A one-dimensional cluster ABCD with contact forces

The real line holds one particle A of mass 1, one particle B of mass 1, one particle C of mass 2 and one particle D of mass 1. H = Σpᵢ²/2mᵢ + Σgᵢⱼδ(xᵢ − xⱼ) over six pairs (ħ = 1), where g(AB) = 0, g(AC) = −2, g(AD) = 1, g(BC) = −1, g(BD) = 1 and g(CD) = −4. Is ABCD stable, and where is the bottom E of its spectrum?

Decimal bounds are rounded outwards (lower ones down, upper ones up). Percentages come from the printed bounds.

A pair of reduced mass μ has the cusp exp(−κ|x|), with κ = −μg: κ(AB) = 0 × 1/2 = 0, κ(AC) = 2 × 2/3 = 4/3, κ(AD) = −1 × 1/2 = −1/2, κ(BC) = 1 × 2/3 = 2/3, κ(BD) = −1 × 1/2 = −1/2 and κ(CD) = 4 × 2/3 = 8/3. So AC is bound at −½ × 4/3 × 2 = −4/3, BC is bound at −½ × 2/3 × 1 = −1/3 and CD is bound at −½ × 8/3 × 4 = −16/3.

Hall–Post: the internal kinetic energy is the sum of the pairs' relative ones with weights (mᵢ + mⱼ)/5, and each weight divides that pair's energy. Dropping the AD and BD repulsion leaves E ≥ −(4/3)/(3/5) − (1/3)/(3/5) − (16/3)/(3/5) = −35/3 ≥ −11.6667.

Barta: E is at least the least Hψ/ψ of any positive ψ. The product ψ of the six cusps cancels every δ, and decays in each gap at the rate a = Σκ of the pairs spanning it. With vᵢ = −∂ᵢ ln ψ/mᵢ, the twelve orderings up to reflection have
ordering | a | v | Hψ/ψ = −Σ½mv² | probability
ABCD | 5/6, 1, 5/3 | −5/6, −1/6, −1/3, 5/3 | −67/36 | 0.0583
ABDC | 5/6, 1, 14/3 | −5/6, −1/6, −11/3, 7/3 | −451/36 | 0.0208
ACBD | 5/6, 17/6, 5/3 | −5/6, −1, 7/6, 5/3 | −41/12 | 0.0206
ACDB | 5/6, 17/6, 1/6 | −5/6, −1, 8/3, 1/6 | −59/12 | 0.2057
ADBC | 5/6, 7/2, 14/3 | −5/6, −8/3, −7/6, 7/3 | −361/36 | 0.0059
ADCB | 5/6, 7/2, 1/6 | −5/6, −8/3, 5/3, 1/6 | −241/36 | 0.1665
BACD | 1/6, 1, 5/3 | −1/6, −5/6, −1/3, 5/3 | −67/36 | 0.2914
BADC | 1/6, 1, 14/3 | −1/6, −5/6, −11/3, 7/3 | −451/36 | 0.1041
BCAD | 1/6, 7/2, 5/3 | −1/6, −5/3, 11/6, 5/3 | −211/36 | 0.0833
BDAC | 1/6, 17/6, 14/3 | −1/6, −8/3, −11/6, 7/3 | −385/36 | 0.0367
CABD | 14/3, 17/6, 5/3 | −7/3, 11/6, 7/6, 5/3 | −331/36 | 0.0037
CBAD | 14/3, 7/2, 5/3 | −7/3, 7/6, 11/6, 5/3 | −331/36 | 0.0030
The least value, in ABDC and BADC, proves E ≥ −451/36 ≥ −12.5278. The probabilities go as 1/Πa, and averaging with their unrounded values gives E ≤ −5.4136.

The v need not be a gradient. Squaring ∂ᵢ + mᵢvᵢ proves E ≥ −max Σ½mv² whenever the separation speeds of two neighbours, before and after their exchange, add up to at least −2g: 0 for AB, 4 for AC, −2 for AD, 2 for BC, −2 for BD and 8 for CD. The optimum rounds to this, with v reversed and negated in mirror images.
ordering | v | Σ½mv²
ABCD | −1.23, −0.26, −0.78, 3.06 | 6.08045
ABDC | −0.65, −0.16, −2.51, 1.65 | 6.0966
ACBD | −1.67, −1.04, 1.48, 2.25 | 6.1025
ACDB | −1.35, −0.89, 2.96, 0.19 | 6.1022
ADBC | −0.45, −1.79, −1.44, 1.83 | 6.089
ADCB | −0.73, −2.61, 1.54, 0.27 | 6.08055
BACD | −0.27, −1.24, −0.77, 3.06 | 6.07995
BADC | −0.14, −0.63, −2.52, 1.65 | 6.10595
BCAD | −0.34, −1.65, 1.88, 1.76 | 6.0963
BDAC | −0.09, −1.67, −1.78, 1.76 | 6.0803
CABD | −1.9, 1.47, 1.37, 0.95 | 6.08015
CBAD | −1.89, 1.42, 1.52, 0.86 | 6.1053
In ACDB, for instance, AC has 0.46 + 3.54 = 4 with CADB, CD has 3.85 + 4.15 = 8 with ADCB and DB has −2.77 + 0.77 = −2 with ACBD. Hence E ≥ −6.10595.

For an upper bound, let the rate in a gap depend freely on the two groups that it separates: a = 0.97 for A–BCD, 0.01 for B–ACD, 3.6 for C–ABD, 2.6 for D–ABC, 0.98 for AB–CD, 2.6 for AC–BD and 3.6 for AD–BC.
ordering | probability, rounded to sum to 1 | v | Σ½mv² | contacts Σga
ABCD | 0.0025 | −0.97, −0.01, −0.81, 2.6 | 4.507 | −0.98 − 10.4 = −11.38
ABDC | 0.0018 | −0.97, −0.01, −2.62, 1.8 | 7.143 | 0.98 − 14.4 = −13.42
ACBD | 0.0010 | −0.97, −0.815, 0, 2.6 | 4.515 | −1.94 − 2.6 + 2.6 = −1.94
ACDB | 0.2506 | −0.97, −0.815, 2.59, 0.01 | 4.489 | −1.94 − 10.4 + 0.01 = −12.33
ADBC | 0.0005 | −0.97, −2.63, 0, 1.8 | 7.169 | 0.97 + 3.6 − 3.6 = 0.97
ADCB | 0.1810 | −0.97, −2.63, 1.795, 0.01 | 7.151 | 0.97 − 14.4 − 0.01 = −13.44
BACD | 0.2480 | −0.01, −0.97, −0.81, 2.6 | 4.507 | −1.96 − 10.4 = −12.36
BADC | 0.1791 | −0.01, −0.97, −2.62, 1.8 | 7.143 | 0.98 − 14.4 = −13.42
BCAD | 0.0675 | −0.01, −1.795, 1, 2.6 | 7.102 | −0.01 − 7.2 + 2.6 = −4.61
BDAC | 0.0675 | −0.01, −2.59, −1, 1.8 | 7.094 | 0.01 + 2.6 − 7.2 = −4.59
CABD | 0.0003 | −1.8, 1, 0, 2.6 | 7.120 | −7.2 + 2.6 = −4.6
CBAD | 0.0002 | −1.8, 0, 1, 2.6 | 7.120 | −3.6 + 2.6 = −1
The unrounded entries give E ≤ −5.8583, and sums of 3, 8 and 24 such functions give −5.8833, −5.9219 and −5.9287 (0.53 s).

Against E ≤ −5.9287, relative gaps are 97% for Hall–Post, 111% for Barta and 2.7% for the unrounded v, whose bound is −6.0914 (10 ms). Dropping the AD repulsion lowers that to −6.824. Dropping the BD repulsion lowers that to −6.442.

The same bound on the fragments gives thresholds of at least −6.0589 for B + ACD, at least −5.3588 for A + BCD, −16/3 for AB + CD, at least −1.6988 for D + ABC, −4/3 for AC + BD, −1/3 for AD + BC and 0 for C + ABD. The upper bound is not below the value for B + ACD, so stability is left open.